Frustrating spins 1/2 on an elongated pentagonal pyramid

All 11 sites have spin s = 1/2. H = Σ J Sᵢ·Sⱼ over 20 bonds:
J = 2 on 1–11, 2–11, 3–11, 4–11, 5–11
J = −1 on 1–6, 2–7, 3–8, 4–9, 5–10
J = x on 1–2, 1–5, 2–3, 3–4, 4–5, 6–7, 6–10, 7–8, 8–9, 9–10
As x rises from 0, bound the first point x* at which the ground state's total spin changes.

Bounds are rounded outwards (lower ones down, upper ones up), and the intercepts and slopes of the states' lines are rounded up. Percentages come from the printed bounds.

Write H = A + xB. For x ≤ 0, Lieb–Mattis applies to the sublattices {1…10} and {11}, of spins 10×1/2 = 5 and 1/2, so S = 9/2. Let E be the lowest energy with S = 9/2, and F that of the other 5 sectors. Certified diagonalization (<0.1 s) gives, at x = 0:
S | multiplets | energy ≥ | slope ⟨B⟩ ≤
1/2 | 132 | −3.377 | −0.569
3/2 | 165 | −3.770 | −1.022
5/2 | 110 | −4.113 | −0.647
7/2 | 44 | −4.394 | 0.691
9/2 | 10 | −4.678 | 2.501
11/2 | 1 | 1.249 | 2.501

Split B into solvable pieces, with S(…) summing spins:
  0.5 S₁·S(2,5) ≥ −0.5×(1/2)×(1 + 1) = −0.5; likewise S₂·S(1,3), S₃·S(2,4), S₄·S(3,5) and S₅·S(1,4)
  0.5 S₆·S(7,10) ≥ −0.5×(1/2)×(1 + 1) = −0.5; likewise S₇·S(6,8), S₈·S(7,9), S₉·S(8,10) and S₁₀·S(6,9)
Pairs in several pieces get their full J: 2×0.5 = 1 on 1–2, 6–7 (and pairs equivalent by symmetry). So B ≥ −5×0.5 − 5×0.5 = −5. By Weyl, F ≥ −4.394 − 5x while E's state at x = 0 gives E ≤ −4.677 + 2.501x, so x* ≥ 0.283/7.501 ≥ 0.0377.

E and F are concave, so they lie above their chords and below their states' lines ⟨A⟩ + x⟨B⟩. The spin holds while one of E's lines is under F's chords, and has changed once one of F's lines is under E's chords. A coarse scan first finds the spin changed at x = 0.5, so start there.
x = 0.5: E ≥ −3.428 with line −4.677 + 2.501x, and F ≥ −4.542 (S = 3/2) with line −3.583 − 1.916x.
  −4.677 + 2.501x minus F's chord is −0.283 at 0 and 1.1155 at 0.5, so x* ≥ 0.5×0.283/1.3985 ≥ 0.101.
  S = 7/2's line from x = 0, −4.393 + 0.691x, minus E's chord is 0.285 at 0 and −0.6195 at 0.5, so x* ≤ 0.5×0.285/0.9045 ≤ 0.158.
x = 0.13: E ≥ −4.353 with line −4.677 + 2.501x, and F ≥ −4.304 (S = 7/2) with line −4.393 + 0.691x.
  [0, 0.13] is safe: at worst, at 0.13, −4.351 < −4.304.
  −4.677 + 2.501x minus F's chord is −0.04787 at 0.13 and 1.1155 at 0.5, so x* ≥ 0.13 + 0.37×0.04787/1.16337 ≥ 0.145.
x = 0.165: E ≥ −4.2654 with line −4.6778 + 2.5001x, and F ≥ −4.2796 (S = 7/2) with line −4.3935 + 0.691x.
  −4.6778 + 2.5001x minus F's chord is −0.048787 at 0.13 and 0.0143165 at 0.165, so x* ≥ 0.13 + 0.035×0.048787/0.0631035 ≥ 0.1570.
  −4.3935 + 0.691x minus E's chord is 0.04933 at 0.13 and −0.014085 at 0.165, so x* ≤ 0.13 + 0.035×0.04933/0.063415 ≤ 0.1573.

So 0.1570 ≤ x* ≤ 0.1573. The width is 0.19% of the lower end, and Weyl's bound reached 24% of that end. To first order in x, S = 7/2 would cross at (−4.394 + 4.678)/(2.501 − 0.691) ≈ 0.157. Classical spins start to cant near 0.162. Further diagonalization finds a ground state with S = 7/2 at x = 0.158; S = 3/2 at x = 0.5; S = 1/2 at x = 1, 1.5, 2, 3, 5 and 10.